The order of the low levels of BeLiHe⁷⁺ (equilateral triangle, R = 0.8 bohr)

Two electrons move in the continuum around fixed nuclei: Be, Li and He form an equilateral triangle of side R, where R = 0.8. In atomic units Ĥ = h₁ + h₂ + 1/r₁₂, with h = −∇²/2 − 4/r_Be − 3/r_Li − 2/r_He. Energies omit the nuclear repulsion, 6/0.8 + 8/0.8 + 12/0.8 = 32.5. The point group is Cs, with Be at (0.39, 0, 0), Li at (−0.35, 0.32, 0) and He at (−0.25, −0.48, 0). Levels are numbered 1¹A′, 2¹A′, … in each sector. How much of their order can be proved?

Bounds are rounded outwards (lower ones down, upper ones up). Gaps come from the printed numbers.

The states of h below −2.02 are counted by the eigenvalues above 1 of its Birman–Schwinger kernel. Expanding that in 1950 Sturmians, with a bound on the rest, shows that eigenvalue number 30 is at most 0.96, so there are only 29: 19×a′ + 10×a″. Gaussian orbitals |i⟩ approximate those, and 5×a′ + 3×a″ more allow for correlation. Bounds on their residuals prove h ≥ Σ eᵢ|i⟩⟨i| − 2.02(1 − P), where P projects on all 37. These are the main ones used below, with their radius about the centre of charge, their mean inverse distance from each kind of centre (which shows where they sit) and their e:

orbital | √⟨r²⟩ | ⟨1/r_Be⟩ | ⟨1/r_Li⟩ | ⟨1/r_He⟩ | e
1a′ | 0.513 | 3.50 | 1.69 | 1.46 | −14.820
2a′ | 0.657 | 2.08 | 2.78 | 1.36 | −10.748
3a′ | 0.777 | 1.34 | 1.47 | 2.36 | −8.554
1a″ | 0.893 | 1.33 | 1.22 | 1.15 | −6.984
4a′ | 1.3 | 1.20 | 0.94 | 0.87 | −5.720
5a′ | 1.1 | 1.20 | 1.21 | 1.04 | −5.010

Without repulsion a configuration has its bare energy, the sum of its e. A state with an electron outside P is only known to lie above −14.820 − 2.02 = −16.840, a ceiling on every bound from these orbitals. Bazley's projection restores part of the repulsion: by Cauchy–Schwarz, 1/r₁₂ is at least the operator that is (Q r₁₂ Q)⁻¹ on a set Q of configurations and 0 elsewhere, so that replacement lowers every level. Here Q holds all 1369 products, and the true Ĥ in the same space gives upper bounds (20 s). Each gap is relative to the level's distance below the one-electron ion at −14.811.

level | leading configuration (uncertified) | its bare energy | lower | upper | gap
1¹A′ | (1a′)² 97% | −14.820 − 14.820 = −29.640 | −27.690 | −27.531 | 1.3%
1³A′ | 1a′ 2a′ over 99% | −14.820 − 10.748 = −25.568 | −24.374 | −24.333 | 0.43%
2¹A′ | 1a′ 2a′ 97% | −14.820 − 10.748 = −25.568 | −23.717 | −23.519 | 2.3%
2³A′ | 1a′ 3a′ over 99% | −14.820 − 8.554 = −23.374 | −22.247 | −22.187 | 0.81%
3¹A′ | 1a′ 3a′ 98% | −14.820 − 8.554 = −23.374 | −22.031 | −21.886 | 2.0%
1³A″ | 1a′ 1a″ 99% | −14.820 − 6.984 = −21.804 | −20.693 | −20.660 | 0.56%
1¹A″ | 1a′ 1a″ 98% | −14.820 − 6.984 = −21.804 | −20.519 | −20.444 | 1.3%
4¹A′ | (2a′)² 93% | −10.748 − 10.748 = −21.496 | −19.940 | −19.798 | 2.8%
3³A′ | 1a′ 4a′ 98% | −14.820 − 5.720 = −20.540 | −19.634 | −19.605 | 0.60%
5¹A′ | 1a′ 4a′ 95% | −14.820 − 5.720 = −20.540 | −19.517 | −19.441 | 1.6%
4³A′ | 1a′ 5a′ 82% | −14.820 − 5.010 = −19.830 | −18.871 | −18.818 | 1.3%

The same calculation puts every other level at −18.798 or above, so exactly 6·1 + 5·3 = 21 states lie lower, counting each level's spin and spatial degeneracy. The proved order is 1¹A′ < 1³A′ < 2¹A′ < 2³A′ < 3¹A′ < 1³A″ < 1¹A″ < 4¹A′ < 3³A′ < 5¹A′ < 4³A′.

Separate Temple–Lehmann bounds with correlated Gaussians narrow 1¹A′ to [−27.540432, −27.540203], 1³A′ to [−24.336219, −24.335641] and 1³A″ to [−20.66496, −20.66338].

Where one configuration makes up at least half of both a triplet and a singlet of the same symmetry, the best of these enclosures test Hund's rule. The means are those of the pure configuration in each spin:

configuration | levels | ⟨r₁₂⟩ | ⟨1/r₁₂⟩ | singlet − triplet | lower level
1a′ 2a′ | 1³A′, 2¹A′ | 0.919, 0.669 | 1.23, 2.09 | [0.618641, 0.817219] | triplet
1a′ 3a′ | 2³A′, 3¹A′ | 0.961, 0.832 | 1.19, 1.54 | [0.156, 0.361] | triplet
1a′ 1a″ | 1³A″, 1¹A″ | 1.00, 0.895 | 1.17, 1.44 | [0.14438, 0.22096] | triplet
1a′ 4a′ | 3³A′, 5¹A′ | 1.23, 1.19 | 0.956, 1.16 | [0.088, 0.193] | triplet